Ising model on the triangular bilayer: how to share the energy among clusters

The infinite triangular bilayer consists of the integer points (x, y, z) with z = 0 or 1, with metric R² = x² + xy + y² + z². Each site has a spin σ = ±1, and H = Σ J σᵢσⱼ − Σ h σᵢ, counting each pair once, with couplings labelled by symmetry class.

class | R² | example | pairs per site
1 | 1 | (0,0,0) to (1,0,0), Δz = 0 | 3
1′ | 1 | (0,0,0) to (0,0,1), Δz = ±1 | 1/2
2 | 2 | (0,0,0) to (1,0,1) | 3
3 | 3 | (0,0,0) to (1,1,0) | 3

Bound the ground-state energy per site, E₀, for (J₁, J₁′, J₂, J₃, h) = (8, −7, −4, 1, 6), (4, −1, 2, −1, 9) and (4, 3, 1, 1, 18).

With spatial averages M = ⟨σ⟩ and C = ⟨σᵢσⱼ⟩, the energy per site is E = 3J₁C₁ + (1/2)J₁′C₁′ + 3J₂C₂ + 3J₃C₃ − hM. If a cluster's energy ε averages to E over its symmetry images, then E₀ ≥ min ε. Equal shares divide each coefficient by the number of such terms in the cluster. Optimized shares, from a linear program, move weight between terms that are congruent under the lattice's symmetries. Consistent marginals also allow differences of congruent products that are not in H, which average to zero too. Every bound is checked exactly on all states. The clusters need not be nested, and a site's letter also stands for its value.

sites | cluster | terms in M, C₁, C₁′, C₂, C₃ | states up to symmetry
5 | a (1,−1,0), b (−1,0,0), c (0,0,0), d (0,1,0), e (0,0,1) | 5, 3, 1, 3, 3 | 16
8 | a (0,−1,0), b (1,−1,0), c (−1,0,0), d (0,0,0), e (1,0,0), f (−1,1,0), g (0,1,0), k (0,0,1) | 8, 12, 1, 6, 6 | 52
12 | a (1,0,0), b (2,0,0), c (0,1,0), d (2,1,0), e (0,2,0), f (1,2,0), g (1,0,1), k (2,0,1), l (0,1,1), m (2,1,1), o (0,2,1), p (1,2,1) | 12, 12, 6, 12, 12 | 237
14 | a (1,0,0), b (2,0,0), c (0,1,0), d (1,1,0), e (2,1,0), f (0,2,0), g (1,2,0), k (1,0,1), l (2,0,1), m (0,1,1), o (1,1,1), p (2,1,1), r (0,2,1), s (1,2,1) | 14, 24, 7, 24, 12 | 904

The 5-site cluster can be checked by hand. The table below lists its states up to symmetry, with their sums of the terms in M, C₁, C₁′, C₂, C₃, and their energies.
For (8, −7, −4, 1, 6), equal shares for (M, C₁, C₁′, C₂, C₃) are (−6/5, 8, −7/2, −4, 1), which gives ε₁ ≥ −331/10. Adding (9/5)e − (9/5)c, which averages to 0, gives ε₁′ ≥ −59/2.
For (4, −1, 2, −1, 9), equal shares are (−9/5, 4, −1/2, 2, −1), which gives ε₂ ≥ −233/10. Adding −(9/10)e + (3/10)(a + b + d), which averages to 0, gives ε₂′ ≥ −43/2.
For (4, 3, 1, 1, 18), equal shares are (−18/5, 4, 3/2, 1, 1), which gives ε₃ ≥ −183/10. Adding (21/10)e + (3/5)(a + b + d) − (39/10)c, which averages to 0, gives ε₃′ ≥ −21/2.

abcde | sums of its terms | 10ε₁ | 10ε₁′ | 10ε₂ | 10ε₂′ | 10ε₃ | 2ε₃′
+++++ | 5, 3, 1, 3, 3 | 55 | 55 | 55 | 55 | 15 | 3
++++− | 3, 3, −1, −3, 3 | 389 | 353 | −19 | −1 | −3 | −9
+++−+ | 3, 1, 1, 1, −1 | −41 | −41 | 11 | 5 | −53 | −13
+++−− | 1, 1, −1, −1, −1 | 133 | 97 | 17 | 29 | −31 | −17
++−++ | 3, −3, −1, 3, 3 | −331 | −295 | −139 | −139 | −183 | −21
++−+− | 1, −3, 1, −3, 3 | −137 | −137 | −233 | −215 | −141 | −21
++−−+ | 1, −1, −1, 1, −1 | −107 | −71 | −23 | −29 | −91 | −5
++−−− | −1, −1, 1, −1, −1 | −73 | −73 | −37 | −25 | −9 | 3
+−+−+ | 1, −1, 1, −1, −1 | −97 | −97 | −73 | −85 | −81 | −21
+−+−− | −1, −1, −1, 1, −1 | −83 | −119 | 13 | 19 | −19 | −17
+−−−+ | −1, 1, −1, −1, −1 | 157 | 193 | 53 | 41 | 41 | 19
+−−−− | −3, 1, 1, 1, −1 | 31 | 31 | 119 | 125 | 163 | 35
−−+−+ | −1, −3, 1, −3, 3 | −113 | −113 | −197 | −215 | −69 | −21
−−+−− | −3, −3, −1, 3, 3 | −259 | −295 | −31 | −31 | 33 | −9
−−−−+ | −3, 3, −1, −3, 3 | 461 | 497 | 89 | 71 | 213 | 51
−−−−− | −5, 3, 1, 3, 3 | 175 | 175 | 235 | 235 | 375 | 75

For (8, −7, −4, 1, 6), take σ = −1 only where x − y + z ≡ 0 mod 3 (6-site cell). Its moments (M, C₁, C₁′, C₂, C₃) are (1/3, −1/3, −1/3, 1/3, 1), so E₀ ≤ −59/6. The table gives a lowest state of each cluster under equal shares, and its lower bounds. Gaps, in brackets, are relative to the ordering energy (a uniformly random configuration’s energy minus this one’s), 59/6. An entry “same” repeats the bound to its left.

sites | lowest state | equal | optimized | marginals
5 | ++−++ | −331/10 (237%) | −59/2 (200%) | same
8 | +−−+++−+ | −14 (42%) | −11 (12%) | −109/10 (11%)
12 | +−−++−−++−−+ | −59/2 (200%) | same | same
14 | +−−+++−−+++−−+ | −187/14 (36%) | −139/14 (0.97%) | −59/6

So E₀ = −59/6. On 5 sites equal shares pick ++−++, which, averaged over the cluster's symmetries, gives ⟨c⟩ = −1 but ⟨e⟩ = 1, although these are congruent. On 8 sites optimized shares still allow +++−++++ (1/4), +−−+++−+ (1/3), +−−+−−+− (1/4) and +−−−++−− (1/6), which give ⟨ade⟩ = −1/6 but ⟨abc⟩ = 1/2.

For (4, −1, 2, −1, 9), take σ = −1 only where x − y ≡ 0 mod 3 (6-site cell). Its moments are (1/3, −1/3, 1, −1/3, 1), so E₀ ≤ −25/2. Gaps, in brackets, are relative to the ordering energy, 25/2. Consistent marginals gain nothing over optimized shares on these clusters.

sites | lowest state | equal | optimized
5 | ++−+− | −233/10 (86%) | −43/2 (72%)
8 | +++−+++− | −14 (12%) | −25/2
12 | +−−++−+−−++− | −43/2 (72%) | same
14 | +−−+++−+−−+++− | −193/14 (10%) | −25/2

So E₀ = −25/2. On 5 sites equal shares pick ++−+−, which gives ⟨a⟩ = 1 but ⟨e⟩ = −1.

For (4, 3, 1, 1, 18), take σ = −1 only at (0,0,0), (1,1,1), with periods (2,0,0), (0,2,0) (8-site cell). Its moments are (1/2, 0, 0, 1/3, 0), so E₀ ≤ −8. Gaps, in brackets, are relative to the ordering energy, 8. Consistent marginals gain nothing over optimized shares on these clusters.

sites | lowest state | equal | optimized
5 | ++−++ | −183/10 (129%) | −21/2 (31%)
8 | ++−−−+++ | −10 (25%) | −8
12 | ++−−++++−−++ | −21/2 (31%) | same
14 | +++−+++++−−−++ | −60/7 (7.1%) | −8

So E₀ = −8.

The linear programs for the two largest clusters took 0.09 s on 12 sites and 0.5 s on 14 sites.